Two-sided bounds on the two lowest ¹G levels of the two-electron ion with Z = 1.5

Two electrons move in continuous space around a fixed nucleus of charge 1.5. In atomic units,
H = p₁²/2 + p₂²/2 − 1.5/r₁ − 1.5/r₂ + 1/r₁₂.
The ¹G sector has L = 4, even parity and symmetry in the positions of 1 and 2. Its continuum starts at E∞ = −1.125, the 1s energy of the one-electron ion. Enclose its lowest levels E₁ ≤ E₂, relative to the binding energies Bₖ = E∞ − Eₖ.

Bounds and the final ranges are rounded outwards (lower ends down, upper ends up). Gaps, shortfalls and percentages come from the printed numbers, unless stated otherwise.

Dropping the repulsion. Removing the positive term 1/r₁₂ lowers every level and leaves the hydrogenic energies −1.125/n₁² − 1.125/n₂², of which those with both particles above 1s lie in the continuum. So E₁ ≥ −1.1700000 (1s5g), E₂ ≥ −1.1562500 (1s6g), E₃ ≥ −1.1479592 (1s7g) and E₄ ≥ −1.1425782 (1s8g). These products are symmetrized. The radial functions begin 1s ∝ exp(−1.5r), 5g ∝ r⁴ exp(−0.3r), 6g ∝ r⁴(1 − 0.05r) exp(−0.25r), 7g ∝ r⁴(1 − (3/35)r + 0.00167r²) exp(−(3/14)r) and 8g ∝ r⁴(1 − 0.1125r + 0.00384r² − 4.00e-5r³) exp(−0.1875r).

Bazley's projection. Part of the repulsion can be put back: summed over the lowest j of these states, Cauchy–Schwarz gives 1/r₁₂ ≥ Σ |m⟩(D⁻¹)ₘₙ⟨n| with Dₘₙ = ⟨m|r₁₂|n⟩. For 1s5g, 1s6g, 1s7g and 1s8g,
D ≈ [18.4, −5.01, −1.74, −0.946; −5.01, 29.4, −8.15, −2.95; −1.74, −8.15, 42.3, −11.4; −0.946, −2.95, −11.4, 57.3],
D⁻¹ ≈ [0.0582, 0.0117, 0.00535, 0.00262; 0.0117, 0.0389, 0.00905, 0.00400; 0.00535, 0.00905, 0.0272, 0.00597; 0.00262, 0.00400, 0.00597, 0.0189],
whose diagonal keeps 97%, 93%, 89% and 81% of their mean repulsions 0.0600, 0.0417, 0.0306 and 0.0234. Adding such a matrix, unrounded, to the j energies and diagonalizing gives the bounds below, for some of the j tried. States left out keep their energies, and are named in brackets where they set a bound.
j | up to | E₁ ≥ | E₂ ≥ | E₃ ≥
1 | 1s5g | −1.1562500 (1s6g) | −1.1479592 (1s7g) | −1.1425782 (1s8g)
2 | 1s6g | −1.1479592 (1s7g) | −1.1425782 (1s8g) | −1.1388889 (1s9g)
3 | 1s7g | −1.1425782 (1s8g) | −1.1388889 (1s9g) | −1.1362500 (1s10g)
4 | 1s8g | −1.1388889 (1s9g) | −1.1362500 (1s10g) | −1.1342976 (1s11g)
10 | 1s14g | −1.1300050 | −1.1300000 (1s15g) | −1.1293946 (1s16g)
12 | 1s16g | −1.1300050 | −1.1288928 (1s17g) | −1.1284751
13 | 1s17g | −1.1300050 | −1.1284751 | −1.1284723 (1s18g)
14 | 1s18g | −1.1300050 | −1.1284751 | −1.1281164 (1s19g)
15 | 1s19g | −1.1300050 | −1.1284751 | −1.1278125 (1s20g)
16 | 1s20g | −1.1300050 | −1.1284751 | −1.1275529
21 | 1s25g | −1.1300050 | −1.1284751 | −1.1275529

Temple and Lehmann. Take the bound on E₃, rounded down, as ρ = −1.127553. No level lies between E₂ and ρ, so (H − E₂)(H + 1.127553) ≥ 0. Any ψ with ⟨H⟩ < −1.127553 and variance σ² then gives E₂ ≥ ⟨H⟩ − σ²/(−1.127553 − ⟨H⟩). Temple's bound uses the second Rayleigh–Ritz function, and Lehmann's the function that maximizes the right-hand side, among
ψ = [w₂⁴P(Ω) + w₁w₂³P(Ω − 2) + w₁²w₂²P(Ω − 4) + w₁³w₂P(Ω − 6) + w₁⁴P(Ω − 8)] exp(−1.5r₁ − 0.064r₂) + [w₂⁴P(Ω − 2) + w₁w₂³P(Ω − 3)] exp(−1.2r₁ − 1.2r₂) + (1 ↔ 2),
where wⱼ = xⱼ + iyⱼ, and each P(n) is any polynomial of degree n in r₁, r₂, r₁₂ (absent for n < 0). For φ = w₂⁴ exp(−1.5r₁ − 0.064r₂), with θᵢ the angle at particle i,
Hφ/φ ≈ −1.1270 − 1.18/r₂ + 1/r₁₂,
[H, r₁₂]φ/φ ≈ −6/r₁₂ + 1.5 cos θ₁ + 0.064 cos θ₂ + 4w₁/(w₂r₁₂),
so a factor 1 + 0.5r₁₂ cancels φ's pole at r₁₂ = 0. The table gives the Ritz upper bound, that function's variance, the two lower bounds, and the gap from Lehmann to Ritz.
Ω | terms | Ritz | σ² | Temple | Lehmann | gap/B₂ | seconds
1 | 4 | −1.12819 | 2.31e-7 | −1.12856 | −1.12851 | 0.092 | 0.01
2 | 12 | −1.128398 | 1.61e-7 | −1.12859 | −1.128487 | 0.026 | 0.04
3 | 29 | −1.1284597 | 8.37e-8 | −1.128553 | −1.128477 | 0.0050 | 0.09
4 | 60 | −1.1284708 | 4.50e-8 | −1.128520 | −1.1284760 | 0.0015 | 0.2
5 | 110 | −1.12847217 | 2.65e-8 | −1.128502 | −1.1284747 | 7.3e-4 | 0.5
6 | 185 | −1.12847229 | 1.55e-8 | −1.128490 | −1.1284743 | 5.8e-4 | 1
7 | 291 | −1.12847230 | 8.51e-9 | −1.1284816 | −1.1284741 | 5.2e-4 | 4
Interval arithmetic certifies −1.1284741 ≤ E₂ ≤ −1.12847230, and the upper bound gives the scale B₂ ≈ 0.003472.

A certificate of 9 terms:
ψ = (1 − 0.0541r₂ − 0.000129r₁₂ + 0.000647r₂² + 0.00000000279r₁r₂ + 0.00000155r₂r₁₂ − 0.00000139r₂³ − 0.000000126r₁r₂² + 0.000000126r₁r₂r₁₂) w₂⁴ exp(−1.5r₁ − 0.064r₂) + (1 ↔ 2)
has ⟨H⟩ ≈ −1.12795081 and σ² ≈ 2.099e-7. Subtracting 2.099e-7/0.00039781 gives E₂ ≥ −1.1284785, which is 0.0018 B₂ short of the upper bound. Refitting without each term in turn, with unrounded coefficients, multiplies the shortfall by 1.4, 2.2, 1.6, 3.0, 1.0, 1.7, 2.4, 1.1, 1.1. With so few terms the bound is still weaker than Bazley's −1.1284751.

What mattered for E₂. With the space at Ω = 5 restricted in one way at a time, the unrounded bounds lie this far from the unrounded Ritz value at Ω = 7, in units of B₂:
restriction | terms | Ritz above | Lehmann below
full space | 110 | 3.7e-5 | 6.7e-4
without exp(−1.2r₁ − 1.2r₂) | 80 | 3.7e-5 | 6.7e-4
no r₁₂ in P | 50 | 4.6e-5 | 0.0020
even powers of r₁₂ in P | 70 | 4.3e-5 | 8.2e-4
P linear in r₁₂ | 81 | 3.7e-5 | 6.7e-4
P quadratic in r₁₂ | 98 | 3.7e-5 | 6.7e-4
only the factor w₂⁴ | 76 | 3.7e-5 | 6.7e-4
exact cusps for each factor and exponential | 82 | 0.027 | 0.0011

Level 1. The lower bound on E₂, rounded down, now serves as ρ = −1.12848, with
ψ = [w₂⁴P(Ω) + w₁w₂³P(Ω − 2) + w₁²w₂²P(Ω − 4) + w₁³w₂P(Ω − 6) + w₁⁴P(Ω − 8)] exp(−1.5r₁ − 0.13r₂) + [w₂⁴P(Ω − 2) + w₁w₂³P(Ω − 3)] exp(−1.2r₁ − 1.2r₂) + (1 ↔ 2). Its first term has Hφ/φ ≈ −1.13345 − 0.85/r₂ + 1/r₁₂.
Ω | terms | Ritz | σ² | Temple | Lehmann | gap/B₁ | seconds
0 | 1 | −1.1295 | 2.09e-6 | −1.1316 | −1.1316 | 0.42 | 0.01
1 | 4 | −1.12994 | 3.39e-7 | −1.13018 | −1.13009 | 0.030 | 0.01
2 | 12 | −1.129995 | 5.22e-8 | −1.130030 | −1.130009 | 0.0028 | 0.03
3 | 29 | −1.1299997 | 8.06e-9 | −1.1300051 | −1.1300024 | 5.4e-4 | 0.08
4 | 60 | −1.13000011 | 1.84e-9 | −1.1300014 | −1.13000088 | 1.5e-4 | 0.2
5 | 110 | −1.13000013 | 4.713e-10 | −1.13000045 | −1.13000039 | 5.2e-5 | 0.5
6 | 185 | −1.1300001406 | 1.32e-10 | −1.130000228 | −1.130000210 | 1.4e-5 | 1
7 | 291 | −1.1300001407 | 3.19e-11 | −1.130000162 | −1.130000158 | 3.5e-6 | 4
So −1.130000158 ≤ E₁ ≤ −1.1300001407, and the upper bound gives the scale B₁ ≈ 0.005000.

A certificate of 8 terms:
ψ = (1 + 0.044r₂ + 0.0049r₁₂ − 0.00085r₁r₂ + 0.00085r₁r₁₂ − 0.000072r₁₂² + 0.000014r₂³ + 0.0000004r₁₂³) w₂⁴ exp(−1.5r₁ − 0.13r₂) + (1 ↔ 2)
has ⟨H⟩ ≈ −1.12999870 and σ² ≈ 8.02e-9. Subtracting 8.02e-9/0.0015187 gives E₁ ≥ −1.1300040, which is 7.7e-4 B₁ short of the upper bound. Refitted without each term in turn, the shortfall grows by factors of 14, 9.8, 2.8, 6.5, 6.5, 1.8, 12, 1.5.

Uncertified moments of three trial functions for E₁, where a cusp is the mean logarithmic slope of ψ at contact:
function | Ritz, Ω = 2 | Lehmann, Ω = 2 | Ritz, Ω = 7
⟨r₁⟩ = ⟨r₂⟩ | 27.58 | 26.65 | 28.00
⟨r₁₂⟩ | 54.17 | 52.32 | 55.01
⟨1/r₁₂⟩ | 0.02019 | 0.02086 | 0.02000
cusp in r₁ (Kato's value: −1.5) | −1.500 | −1.500 | −1.500

Lehmann's bound on E₁ at Ω = 5, with other proved values of ρ, each rounded down, and its shortfall from the upper bound −1.1300001407:
level that ρ bounds, and how | ρ | E₁ ≥ | shortfall/B₁
E₂, Bazley, j = 10 | −1.13 | −1.1327 | 0.54
E₂, as above | −1.12848 | −1.13000039 | 5.0e-5
Lehmann's method can also skip a level. Bazley gives E₃ ≥ −1.12756, and if (H − E)(H + 1.12756) is negative on a two-dimensional space, then two levels lie in between, so E₁ > E. At Ω = 5 that gives E₁ ≥ −1.13000029, and cuts the shortfall from 5.0e-5 to 3.0e-5 B₁.

Bazley's slack. At j = 21, with an eigenvector of about 0.665 1s7g − 0.541 1s6g − 0.441 1s8g + 0.21 1s5g + …, the bound E₁ ≥ −1.1300050 falls short of the best upper bound by 9.7e-4 B₁. By the unrounded bounds, adding the single state 2p4f recovers 1.9% of the shortfall, 2s5g 0.027%, 2p5f 10% and 3p4f 0.27%. Adding 3d² or 3d4d recovers under 0.001%. These gains needn't add, and these states together recover 11%.

What follows. Far out, the outer electron feels −0.5/r, so B = 0.125/ν² defines an effective quantum number ν. One unit of energy is about 27.211 eV, and the approximate values come from the lower ends. The last 3 columns show how far each lower bound falls short of the best upper one, divided by that level's scale.
k | Bₖ | ≈ Bₖ in eV | ν | no repulsion | Bazley | Lehmann
1 | 0.0050001407 to 0.0050001580 | 0.136 | 4.999921 to 4.999930 | 8.0 | 9.7e-4 | 3.5e-6
2 | 0.00347230 to 0.00347410 | 0.0945 | 5.998 to 6.000 | 8.0 | 8.1e-4 | 5.2e-4